Two electrons in a prolate quantum dot

Two electrons in a trap with frequencies 2.5, 2.5 and 1 have the relative Hamiltonian H = p² + ¼[6.25(x² + y²) + z²] + λ/r on ℝ³, in oscillator units, with λ = 2. E₁ ≤ E₂ ≤ … are its triplet levels that are even in z, with angular momentum 1 about that axis.

Bounds, including ρ, are rounded outwards (lower ones down, upper ones up). Gaps come from the printed numbers.

At λ = 0, the levels (i + ½) + 2.5(j + 1), with i even and j = 1, 3, …, begin with 5.5 at (0, 1), 7.5 at (2, 1), 9.5 at (4, 1), 10.5 at (0, 3) and 11.5 at (6, 1). The tangent 2/r ≥ 3/1.84 − r²/1.84³ takes 0.6421 off each squared trap frequency, leaving modes 0.5982 and 2.3681. So E₁ ≥ 6.665 from 1.6304 + 0.5 × 0.5982 + 2 × 2.3681 and E₂ ≥ 7.862 from 1.6304 + 2.5 × 0.5982 + 2 × 2.3681.

Trial functions are rᵏ Y(l, m = 1) exp(−0.4r²), with θ the angle from the z axis and |l| ≤ k ≤ D. H sends rᵏ to [l(l + 1) − k(k + 1)]rᵏ⁻² + λrᵏ⁻¹ + (1.6k + 2.4)rᵏ + (0.9225 − 1.3125 cos²θ)rᵏ⁺², and between l = 1, 3 and 5, cos²θ has diagonal 1/5, 7/15, 19/39 and couplings √(8/175) and √(40/693).

Levels rise with λ, and if Eₙ₊₁ ≥ ρ, a state with mean η < ρ and variance σ² proves Eₙ ≥ η − σ²/(ρ − η). So start from E₅ ≥ 11.5, and raise λ while the Ritz value of E₄ (D = 28) stays under that.
λ | Ritz values just below η | η − σ²/(ρ − η) | from here on
1.5 | 6.58, 8.23, 10.10 | 11.4405 − (2.3×10⁻⁹)/(11.5 − 11.4405) | E₄ ≥ 11.44

At λ = 2, take ρ = 11.44. On the lowest three Ritz vectors, each negative eigenvalue μ of H − ρ against (H − ρ)² gives one of Lehmann's lower bounds ρ + 1/μ, from E₃ down. E₁'s gap is relative to its Coulomb shift 1.41.
D | functions | E₃ | E₂ | E₁ | σ² for E₁ | gap | time
4 | 6 | [8.08, 11.82] | [6.84, 9.38] | ≤ 6.978 | 0.28 | – | 10 ms
6 | 12 | [8.65, 11.20] | [6.91, 8.69] | [−1.18, 6.93] | 0.077 | 575% | 10 ms
8 | 20 | [8.89, 10.62] | [7.89, 8.52] | [6.9032, 6.9116] | 0.014 | 0.60% | 20 ms
12 | 42 | [10.12, 10.32] | [8.4618, 8.4670] | [6.910226, 6.910275] | 0.00021 | 0.0035% | 30 ms
16 | 72 | [10.2960, 10.3027] | [8.466018, 8.466090] | [6.91026267, 6.91026308] | 1.8×10⁻⁶ | 2.9×10⁻⁵% | 40 ms
24 | 156 | [10.3022656, 10.3022670] | [8.466080044, 8.466080050] | [6.910262998, 6.910262999] | 6.6×10⁻¹¹ | 7.1×10⁻⁸% | 0.12 s
For E₁ alone, ρ = 7.862 would have served too. E₁'s trial state has weights 0.8373, 0.1444, 0.0165, 0.0015, 0.0001 in l = 1, 3, 5, 7, 9, and under 0.0001 in each other l.